Quantum bond vibrations in a C₁₂H₈ skeleton with one four-membered ring and two five-membered rings

In a Su–Schrieffer–Heeger model without Coulomb terms, 12 π electrons in all, each of spin ½, move on 12 carbon atoms, bonded along 1–2–3–4–5–6–2, 1–12–3, 4–7–8–9–10–11–7. The one-electron matrix h has −t on each of the 14 bonds, and each t is the coordinate of its own untruncated oscillator, with the potential (t − 1)²/κ and the quantum ω. In units of an unstrained bond's hopping, κ = 0.8 and ω = 0.2. Enclose the ground energy E, counted from the free oscillators' zero-point energy.

Bounds are rounded outwards (lower ones down, upper ones up), and both terms of a bond's energy are rounded so as to lower it. The tables' gaps come from the printed numbers.

At t = 1, det(x + h) = x(x − 1)(x + 2)(x² + x − 1)(x⁷ − 2x⁶ − 8x⁵ + 15x⁴ + 15x³ − 24x² − 6x + 5). The occupied Hückel levels are −2.482, −2.053, −1.344, −1.000, −0.618, −0.401, which give −15.796. A Lewis structure that doubles 1–12, 2–3, 4–7, 5–6, 8–9, 10–11, at t = 1.8, gives E ≤ −6·2.8 = −16.8.

At any geometry the electrons' energy is at least −tr|X|, with X = h − μ, and tr|X| ≤ tr(A + XA⁻¹X)/2 for every matrix A > 0. That is quadratic in the t's, so H lies above a set of softened harmonic oscillators. For μ = 0 and a diagonal A, each atom adds −A/2. A bond gains −ct², with c the mean of 1/A on its two atoms, and its ground energy is −c/(1 − κc) + (ω/2)(√(1 − κc) − 1).
A = 2.3, as in McClelland's bound, gives E ≥ −12·1.15 − 14(0.6667 + 0.0193) = −23.404. Better, take A = 2.2 on the eight atoms with two bonds and 2.6 on the four atoms with three bonds:
five bonds of type 2–2: c = 5/11, 1 − κc = 7/11, energy −0.7143 − 0.0203
six bonds of type 2–3: c = 60/143, 1 − κc = 95/143, energy −0.6316 − 0.0185
three bonds of type 3–3: c = 5/13, 1 − κc = 9/13, energy −0.5556 − 0.0168
So E ≥ −(8·2.2 + 4·2.6)/2 − 5·0.7346 − 6·0.6501 − 3·0.5724 = −23.2908.

From above, relaxing the bonds to t = 1 + κp, with p the bond order, moves the levels to −3.51, −3.02, −1.94, −1.61, −0.98, −0.71, at an elastic cost of 3.893. From the unrounded levels, that determinant gives E ≤ −19.642, and mixing in states with one phonon and one electron–hole pair gives E ≤ −19.744 (20 ms). The unrounded levels' HOMO–LUMO gap goes from 0.401 to 1.023. The tables give upper minus lower bound relative to the upper bound's gain over Hückel, here 3.948. The choice A = |X|, with μ at the Fermi level, makes the inequality exact at one geometry. At the relaxed one its diagonal is 1.74, 2.08, 2.04, 2.23, 1.88, 1.97, 2.19, 1.89, 1.93, 1.93, 1.89, 1.77. The first two rows are worked above, and the last bound is a separate certificate with a full matrix A.
A | E ≥ | gap
a number | −23.404 | 93%
by number of bonds | −23.2908 | 90%
|X| with every t ≈ 1.45 | no bound: the oscillators are unstable | undefined
|X| at the relaxed geometry | no bound: the oscillators are unstable | undefined
optimized (40 ms) | −20.210 | 12%

The optimized A leaves frequencies of 0.23, 0.47, 0.51, 0.54, 0.58, 0.61, 0.62, 0.64, 0.70, 0.71, 0.77, 0.79, 0.82, 0.84 times ω. Against the determinant it loses 0.568, 8.8% of that in the potential's minimum and 91.2% in zero-point energy, while the phonon admixture gains 0.102. Uncertified:
bonds | Hückel p | relaxed t | mean t in the lower bound
1–2 | 0.65 | 1.57 | 1.46
1–12 | 0.44 | 1.35 | 1.43
2–3 | 0.13 | 1.01 | 1.12
2–6 | 0.65 | 1.50 | 1.49
3–4 | 0.60 | 1.47 | 1.45
3–12 | 0.67 | 1.58 | 1.48
4–5 | 0.56 | 1.45 | 1.43
4–7 | 0.40 | 1.32 | 1.34
5–6 | 0.64 | 1.54 | 1.53
7–8, 7–11 | 0.59 | 1.46 | 1.43
8–9, 10–11 | 0.67 | 1.55 | 1.55
9–10 | 0.63 | 1.48 | 1.45

one change | range of relaxed t | E ≥, relaxed A | E ≥, optimized A | E ≤ | gap
ω = 0.03 | as above | unstable | −19.747 | −19.659 | 2.3%
ω = 0.3 | as above | unstable | −20.461 | −19.788 | 17%
ω = 0.5 | as above | unstable | −20.928 | −19.866 | 26%
ω = 1 | as above | unstable | −21.962 | −20.021 | 46%
κ = 0.1 | 1.01 to 1.07 | −16.374 | −16.371 | −16.289 | 17%
κ = 0.2 | 1.02 to 1.14 | −16.941 | −16.933 | −16.782 | 15%
κ = 0.3 | 1.03 to 1.21 | −17.501 | −17.487 | −17.275 | 14%
κ = 1.2 | 0.97 to 1.89 | unstable | −22.393 | −21.729 | 11%
κ = 1.5 | 0.91 to 2.16 | unstable | −24.048 | −23.228 | 11%